Ground-state phase diagram of the Ising model on the stuffed kagome lattice

The infinite stuffed kagome lattice consists of the integer points (x, y), of type A where x and y are both even and B elsewhere, with metric R² = x² + xy + y². Each site has a spin σ = ±1, and H = Σ J σᵢσⱼ, counting each pair once, with couplings labelled by symmetry class.

class | R² | example | pairs per site
1 | 1 | (0,0) to (1,0), A–B | 3/2
1′ | 1 | (1,0) to (0,1), B–B | 3/2
2 | 3 | (0,0) to (1,1), A–B | 3/2
2′ | 3 | (−1,0) to (0,1), B–B | 3/2

Bound the ground-state energy per site, E₀, for all real J₁, J₁′, J₂ and J₂′.

With spatial averages C = ⟨σᵢσⱼ⟩, the energy per site is E = (3/2)J₁C₁ + (3/2)J₁′C₁′ + (3/2)J₂C₂ + (3/2)J₂′C₂′. An inequality that holds in every state of a small cluster can be averaged over all the cluster's symmetry images. That makes it a linear constraint on these moments in any configuration, periodic or not. Below, a, b, c, … are the values on a cluster's sites, in order, and brackets give the classes of their pairs.

On the triangle a (−1,0), b (0,0), c (0,1) [ab, bc in class 1; ac in 2′], ⟨(a−b+c)²⟩ = 3 − 4C₁ + 2C₂′ ≥ 1, as the sum is odd, so L₁ = 1 − 2C₁ + C₂′ ≥ 0.
On the equilateral triangle a (0,0), b (1,0), c (0,1) [ab, ac in 1; bc in 1′], (b+c−a)² ≥ 1 gives L₂ = 1 − 2C₁ + C₁′ ≥ 0.
On (0,0), (1,0), (1,1) [ab in 1; bc in 1′; ac in 2], (a−b+c)² ≥ 1 gives L₃ = 1 − C₁ − C₁′ + C₂ ≥ 0.
On the sites of L₃, (b+c−a)² ≥ 1 gives L₄ = 1 − C₁ + C₁′ − C₂ ≥ 0.
On (1,0), (−1,1), (0,1) [ac, bc in 1′; ab in 2′], (a+b−c)² ≥ 1 gives L₅ = 1 − 2C₁′ + C₂′ ≥ 0.
On (2,0), (0,1), (1,2) [ab, ac in 2; bc in 2′], (b+c−a)² ≥ 1 gives L₆ = 1 − 2C₂ + C₂′ ≥ 0.
On (1,−1), (−1,0), (0,1) [all pairs in class 2′], (a+b+c)² ≥ 1 gives L₇ = 1 + 3C₂′ ≥ 0.
On the sites of L₆, (a+b+c)² ≥ 1 gives L₈ = 1 + 2C₂ + C₂′ ≥ 0.
On (1,0), (0,1), (1,1) [all pairs in class 1′], (a+b+c)² ≥ 1 gives L₉ = 1 + 3C₁′ ≥ 0.
On the sites of L₃, (a+b−c)² ≥ 1 gives L₁₀ = 1 + C₁ − C₁′ − C₂ ≥ 0.
On the sites of L₃, (a+b+c)² ≥ 1 gives L₁₁ = 1 + C₁ + C₁′ + C₂ ≥ 0.
On the sites of L₁, (a+b+c)² ≥ 1 gives L₁₂ = 1 + 2C₁ + C₂′ ≥ 0.
On the sites of L₂, (a+b+c)² ≥ 1 gives L₁₃ = 1 + 2C₁ + C₁′ ≥ 0.

These, with the obvious 1 − C₂′ ≥ 0, enclose a polytope with 16 vertices. As E is linear, its least value at a vertex bounds E₀ from below.

vertex | k with Lₖ = 0 | C₁ | C₁′ | C₂ | C₂′ | E
I | 1, 2, 3, 4, 5, 6, 10 | 1 | 1 | 1 | 1 | (3J₁ + 3J₁′ + 3J₂ + 3J₂′)/2
II | 1, 2, 4, 6, 7, 9 | 1/3 | −1/3 | 1/3 | −1/3 | (J₁ − J₁′ + J₂ − J₂′)/2
III | 7, 8, 9, 11, 12, 13 | −1/3 | −1/3 | −1/3 | −1/3 | (−J₁ − J₁′ − J₂ − J₂′)/2
IV | 3, 5, 8, 10, 11, 12, 13 | −1 | 1 | −1 | 1 | (3J₁′ + 3J₂′ − 3J₁ − 3J₂)/2
V | 1, 5, 6, 7 | 1/3 | 1/3 | 1/3 | −1/3 | (J₁ + J₁′ + J₂ − J₂′)/2
VI | 1, 3, 5, 7, 8 | 1/3 | 1/3 | −1/3 | −1/3 | (J₁ + J₁′ − J₂ − J₂′)/2
VII | 1, 2, 7, 8, 9 | 1/3 | −1/3 | −1/3 | −1/3 | (J₁ − J₁′ − J₂ − J₂′)/2
VIII | 5, 6, 7, 10, 12 | −1/3 | 1/3 | 1/3 | −1/3 | (J₁′ + J₂ − J₁ − J₂′)/2
IX | 5, 7, 8, 12 | −1/3 | 1/3 | −1/3 | −1/3 | (J₁′ − J₁ − J₂ − J₂′)/2
X | 6, 7, 9, 12, 13 | −1/3 | −1/3 | 1/3 | −1/3 | (J₂ − J₁ − J₁′ − J₂′)/2
XI | 2, 4, 9 | 1/3 | −1/3 | 1/3 | 1 | (J₁ − J₁′ + J₂ + 3J₂′)/2
XII | 2, 3, 8, 9, 11 | 1/3 | −1/3 | −1 | 1 | (J₁ − J₁′ − 3J₂ + 3J₂′)/2
XIII | 4, 6, 9, 10, 13 | −1/3 | −1/3 | 1 | 1 | (3J₂ + 3J₂′ − J₁ − J₁′)/2
XIV | 9, 11, 13 | −1/3 | −1/3 | −1/3 | 1 | (3J₂′ − J₁ − J₁′ − J₂)/2
XV | 1, 2, 3, 8 | 1/2 | 0 | −1/2 | 0 | (3J₁ − 3J₂)/4
XVI | 6, 10, 12, 13 | −1/2 | 0 | 1/2 | 0 | (3J₂ − 3J₁)/4

Periodic structures realize these:
I: σ = +1 everywhere.
II: σ = +1 only at (1,1), with periods (2,0), (0,2) (4-site cell).
III: σ = −1 only where x + y ≡ 0 mod 2 (4-site cell).
IV: σ = +1 on type A and σ = −1 on type B.
V: σ = +1 only where y ≡ 1 mod 4 (8-site cell).
VI: σ = −1 only where y ≡ 0, 3 mod 4 (8-site cell).
VII: σ = −1 only at (0,0), (1,0), (0,1), (0,3), with periods (2,0), (−2,4) (8-site cell).
VIII: σ = −1 only at (0,0), (0,1), (1,1), (1,2), with periods (2,0), (−2,4) (8-site cell).
IX: σ = −1 only at (1,0), (0,1), (1,1), (1,2), with periods (2,0), (−2,4) (8-site cell).
X: σ = −1 only at (0,0), (1,1), (1,2), (1,3), with periods (2,0), (−2,4) (8-site cell).
XI: σ = +1 only at (0,1), (3,1), (1,2), with periods (2,2), (−2,4) (12-site √3×√3 cell).
XII: σ = +1 only at (0,0), (0,1), (3,1), (0,2), (1,2), with periods (2,2), (−2,4) (12-site √3×√3 cell).
XIII: σ = +1 only where x − y ≡ 0 mod 3 (12-site √3×√3 cell).
XIV: σ = −1 only at (1,0), (0,1), (2,1), (3,1), (1,2), (1,3), with periods (2,2), (−2,4) (12-site √3×√3 cell).
XV: σ = +1 only at (0,0), (1,0), (3,0), (0,1), (3,1), (0,3), (1,3), with periods (4,0), (0,4) (16-site 2×2 cell).
XVI: σ = +1 only at (0,0), (1,1), (2,1), (1,2), (3,2), (2,3), (3,3), with periods (4,0), (0,4) (16-site 2×2 cell).

As all 16 are realized, the bound is always exact. A realized vertex is a ground state wherever no adjacent vertex (in brackets) is lower, for example:
XIV: J₂′ ≤ 0 (III), 2J₁′ ≥ J₁ + J₂ (IV), J₁ ≥ J₂ (XII), J₂ ≥ 0 (XIII).
XV: J₁ + 2J₁′ + 3J₂ + 2J₂′ ≥ 0 (I), 2J₁′ + J₂ ≥ J₁ + 2J₂′ (VI), J₂ ≥ J₁ + 2J₁′ + 2J₂′ (VII), 6J₂′ ≥ J₁ + 2J₁′ + 3J₂ (XII).
XVI: 2J₁′ + 2J₂′ ≥ J₁ + 3J₂ (IV), J₁ + 2J₁′ ≥ J₂ + 2J₂′ (VIII), J₁ ≥ 2J₁′ + J₂ + 2J₂′ (X), J₁ + 3J₂ + 6J₂′ ≥ 2J₁′ (XIII).

The last table starts from the box in which each moment has its own range, and admits the Lₖ by cluster size. It counts the region's vertices and those that a structure realizes. The searches whose results were kept took 0.3 s.

inequalities | vertices | realized | relative volume
none | 16 | 2 | 11.1
up to 3 sites | 16 | 16 | 1.00